A one-dimensional complex A₂BC with contact forces

The real line holds two bosons A of mass 2 and charge −1, one particle B of mass 1 and charge −1 and one particle C of mass 1 and charge 2. H = Σpᵢ²/2mᵢ + Σgᵢⱼδ(xᵢ − xⱼ) over six pairs (ħ = 1), with the charges' products g(AA) = 1, g(AB) = 1, g(AC) = −2 and g(BC) = −2. Is A₂BC stable, and where is the bottom E of its spectrum?

Decimal bounds are rounded outwards (lower ones down, upper ones up). Percentages come from the printed bounds.

A pair of reduced mass μ has the cusp exp(−κ|x|), with κ = −μg: κ(AA) = −1 × 1 = −1, κ(AB) = −1 × 2/3 = −2/3, κ(AC) = 2 × 2/3 = 4/3 and κ(BC) = 2 × 1/2 = 1. So AC is bound at −½ × 4/3 × 2 = −4/3 and BC is bound at −½ × 1 × 2 = −1.

Hall–Post: the internal kinetic energy is the sum of the pairs' relative ones with weights (mᵢ + mⱼ)/6, and each weight divides that pair's energy. Dropping the AA and AB repulsion leaves E ≥ −2 × (4/3)/(1/2) − 1/(1/3) = −25/3 ≥ −8.3334.

Barta: E is at least the least Hψ/ψ of any positive ψ. The product ψ of the six cusps cancels every δ, and decays in each gap at the rate a = Σκ of the pairs spanning it. With vᵢ = −∂ᵢ ln ψ/mᵢ, the six orderings up to reflection have
ordering | a | v | Hψ/ψ = −Σ½mv²
AABC | −1/3, 4/3, 11/3 | 1/6, −5/6, −7/3, 11/3 | −1/36 − 25/36 − 49/18 − 121/18 = −61/6
AACB | −1/3, 4/3, −1/3 | 1/6, −5/6, 5/3, −1/3 | −1/36 − 25/36 − 25/18 − 1/18 = −13/6
ABAC | −1/3, 2/3, 11/3 | 1/6, −1, −3/2, 11/3 | −1/36 − 1/2 − 9/4 − 121/18 = −19/2
ABCA | −1/3, 2/3, −1/3 | 1/6, −1, 1, −1/6 | −1/36 − 1/2 − 1/2 − 1/36 = −19/18
ACAB | −1/3, 2/3, −1/3 | 1/6, −1, 1/2, −1/3 | −1/36 − 1/2 − 1/4 − 1/18 = −5/6
BAAC | −1/3, 2/3, 11/3 | 1/3, −1/2, −3/2, 11/3 | −1/18 − 1/4 − 9/4 − 121/18 = −167/18
The least value, in AABC, proves E ≥ −61/6 ≥ −10.1667. The rate between A and ABC is −1/3, so ψ is not normalizable and is no trial state.

The v need not be a gradient. Squaring ∂ᵢ + mᵢvᵢ proves E ≥ −max Σ½mv² whenever the separation speeds of two neighbours, before and after their exchange, add up to at least −2g: −2 for AA, −2 for AB, 4 for AC and 4 for BC. The optimum rounds to this, with v reversed and negated in mirror images.
ordering | v | Σ½mv²
AABC | 0, −0.11, −1.7, 1.92 | 3.3003
AACB | −0.18, −1.18, 1.17, 1.55 | 3.3105
ABAC | 0, −0.46, −0.87, 2.21 | 3.30475
ABCA | −0.55, −1.69, 0.31, 1.23 | 3.2915
ACAB | −1.25, −0.4, 1.25, 0.39 | 3.28105
BAAC | 0, −0.03, −1.03, 2.12 | 3.309
In BAAC, for instance, BA has −0.03 − 0.46 = −0.49 with ABAC, AA has 2 × (−1) = −2 and AC has 3.15 + 0.85 = 4 with BACA. Hence E ≥ −3.3105.

For an upper bound, let the rate in a gap depend freely on the two groups that it separates: a = 1 for A–ABC, 0.49 for B–A₂C, 2.8 for C–A₂B, 2.1 for A₂–BC and 1.7 for AB–AC.
ordering | probability | v | Σ½mv² | contacts Σga
AABC | 0.0476 | −0.5, −0.55, −0.7, 2.8 | 4.718 | 1 + 2.1 − 5.6 = −2.5
AACB | 0.2723 | −0.5, −0.55, 1.61, 0.49 | 1.969 | 1 − 4.2 − 0.98 = −4.18
ABAC | 0.0589 | −0.5, −0.7, −0.55, 2.8 | 4.718 | 1 + 1.7 − 5.6 = −2.9
ABCA | 0.1648 | −0.5, −0.7, 0.7, 0.5 | 0.9900 | 1 − 3.4 − 2 = −4.4
ACAB | 0.3363 | −0.5, −0.7, 0.605, 0.49 | 0.9811 | −2 − 3.4 + 0.49 = −4.91
BAAC | 0.1201 | −0.49, −0.605, −0.55, 2.8 | 4.709 | 0.49 + 1.7 − 5.6 = −3.41
The unrounded entries give E ≤ −2.1168, and sums of 3, 8 and 24 such functions, with identical particles told apart and then symmetrized, give −2.2336, −2.3319 and −2.3809 (1.3 s).

Against E ≤ −2.3809, relative gaps are 250% for Hall–Post, 327% for Barta and 39% for the unrounded v, whose bound is −3.3005 (20 ms). Dropping the AA repulsion lowers that to −3.689. Dropping the AB repulsion lowers that to −3.932.

The same bound on the fragments gives thresholds of at least −2.6894 for B + A₂C, at least −2.1967 for A + ABC, −4/3 for AB + AC, −1 for A₂ + BC and 0 for C + A₂B. The upper bound is not below the value for B + A₂C, so stability is left open.